Relaxation rate of a facilitated spin chain

In equilibrium the sites of an infinite chain independently hold 0 or 1, with probabilities 1/4 and 3/4. Site i is redrawn at rate 1 if at least one of the sets {i − 1} and {i + 1, i + 3} holds only 1's, and is frozen otherwise. Bound the generator's gap Δ.

All bounds are rounded outwards (lower ones down, upper ones up). The percentage width comes from the printed bounds.

Minus the generator is H = Σhᵢ, where hᵢ = g(1 − average over site i), and the rate g depends on the context, which is written with a dot for that site. A site with 111 on its right is always mobile, so that string can spread to free any site, and only constants are invariant.

On 2 free sites (in parentheses) between fixed ones, the nonzero blocks of H are
0(00,01)101 (and 4 more with this spectrum): [[3,−3], [−1,1]]/4, eigenvalues 0, 1
0(00,01,10,11)111 (and 6 more with this spectrum): [[3,−3,0,0], [−1,4,0,−3], [0,0,3,−3], [0,−1,−1,2]]/4, eigenvalues 0, 1/2, 1, 3/2
0(01,10,11)010 (and 2 more with this spectrum): [[3,0,−3], [0,3,−3], [−1,−1,2]]/4, eigenvalues 0, 3/4, 5/4
1(00,01,10,11)101 (and 1 more with this spectrum): [[6,−3,−3,0], [−1,4,0,−3], [−1,0,4,−3], [0,−1,−1,2]]/4, eigenvalues 0, 1 (×2), 2

On 3 free sites, the slowest blocks of H are
0(000,001,010,011,100,101,110,111)111 (and 3 more with this spectrum): [[3,−3,0,0,0,0,0,0], [−1,4,0,−3,0,0,0,0], [0,0,6,−3,0,0,−3,0], [0,−1,−1,5,0,0,0,−3], [0,0,0,0,6,−3,−3,0], [0,0,0,0,−1,4,0,−3], [0,0,−1,0,−1,0,5,−3], [0,0,0,−1,0,−1,−1,3]]/4, characteristic polynomial x(x − 1)(2x − 3)(128x⁵ − 832x⁴ + 2008x³ − 2216x² + 1098x − 189), eigenvalues 0, 0.363, 0.812, 1, 1.18, …
1(000,001,010,011,100,101,110,111)000 (and 2 more with this spectrum): [[3,0,0,0,−3,0,0,0], [0,3,0,0,0,−3,0,0], [0,0,6,−3,0,0,−3,0], [0,0,−1,4,0,0,0,−3], [−1,0,0,0,4,0,−3,0], [0,−1,0,0,0,4,0,−3], [0,0,−1,0,−1,0,5,−3], [0,0,0,−1,0,−1,−1,3]]/4, characteristic polynomial x(2x − 1)(x − 1)²(2x − 3)²(4x² − 10x + 3), eigenvalues 0, (5 − √13)/4, 1/2, 1 (×2), 3/2 (×2), …

Upper bounds. A test function Σₓe^(ikx)uₓ gives Δ ≤ f/S, its Dirichlet form over its variance, per site. Below, [w] is 1 where the string w occurs and 0 elsewhere. For u = [000000] at k = 0, f sums probability × rate × |change|² over one direction of each move that contributes: 00000(1→0)101 27/262144 × 1/4 × 1; 00000(1→0)111 81/262144 × 1/4 × 1; 1(1→0)00000 9/16384 × 1/4 × 1. S is the Fourier sum of the covariances at all distances, and both come from unrounded values. The best few distinct bounds from each length of string, with k the best multiple of π/2 or π/3 for each u:
u | mean | covariance at distance 0, 1, … | k | S | f | Δ ≤
[0] | 1/4 | 3/16 | 0 | 3/16 | 171/1024 | 57/64
[00] | 1/16 | 15/256, 3/256 | 0 | 21/256 | 63/1024 | 3/4
[01] | 3/16 | 39/256, −9/256 | π | 57/256 | 27/128 | 18/19
[000] | 1/64 | 63/4096, 15/4096, 3/4096 | 0 | 99/4096 | 63/4096 | 7/11
[101] | 9/64 | 495/4096, −81/4096, 27/4096 | π | 711/4096 | 621/4096 | 69/79
[0000] | 1/256 | 255/65536, 63/65536, 15/65536, 3/65536 | 0 | 417/65536 | 63/16384 | 84/139
[00000] | 1/1024 | 0.000976, 0.000243, 0.0000601, 0.0000143, … | 0 | 1695/1048576 | 63/65536 | 336/565
[000000] | 1/4096 | 0.000244, 0.0000610, 0.0000152, 3.76×10⁻⁶, … | 0 | 6813/16777216 | 63/262144 | 448/757
Optimizing u on 2, 3, 7, 9 sites (2, 4, 64, 256 parameters, 0.4 s) gives Δ ≤ 0.731, 0.552, 0.371, 0.343 at k = 0.

Lower bounds. Let εₘ be the least nonzero level of m consecutive terms with the worst fixed boundary. Terms more than 3 apart commute, so their products are ≥ 0, and ‖h‖ ≤ 1. Squaring the block and adding its translates, as Knabe did, then gives Δ ≥ (mεₘ − 3²)/(m − 3), which no length below makes positive. More flexibly, a semidefinite program makes Σᵢⱼhᵢhⱼ/(m − |i − j|) − γΣhᵢ/m + Y⊗1 − 1⊗Y ≥ 0 on the block, where Y acts on the excited states of m − 1 terms, within each class of strings that they connect. Over all translates Y cancels and only distant products are missing, so H² ≥ γH and Δ ≥ γ.
m | largest matrix | εₘ ≥ | that boundary | unknowns in Y | γ | seconds
4 | 16 | 0.2687 | 0…110 | 336 | 0.00948 | 0.2
5 | 32 | 0.2118 | 0…111 | 1640 | 0.107 | 3
6 | 64 | 0.1796 | 0…111 | 7320 | 0.110 | 82
7 | 128 | 0.1606 | 0…111 | – | not run | 0.1
8 | 256 | 0.1485 | 0…111 | – | not run | 0.5

What mattered at m = 5. Each version of that inequality is limited by a worst block state (uncertified), whose products at distance 0, 1, … add up to about the best γ, in units of its energy. With Y = 0 it has 28, 30, 6, 21, 15% of its energy on successive terms, whereas Y forces equal shares.
version | % of its energy in the leading contexts | products by distance | γ
Y = 0 | 0·111: 53, 1·110: 17, 1·101: 12, 0·101: 9, the rest: 9 | 1.000, −0.487, 0.093, −1.018, 0.012 | none
no products beyond distance 3 | 0·111: 63, 1·000: 11, 1·111: 8, 0·101: 7, the rest: 11 | 1.0000, −0.6613, 0.0781, −0.3713 | 0.0454
full | 0·111: 77, 0·101: 8, 1·111: 6, 1·110: 2, the rest: 7 | 1.000, −0.650, 0.088, −0.356, 0.026 | 0.107

So 0.110 ≤ Δ ≤ 0.343, a width of 68% of the upper bound.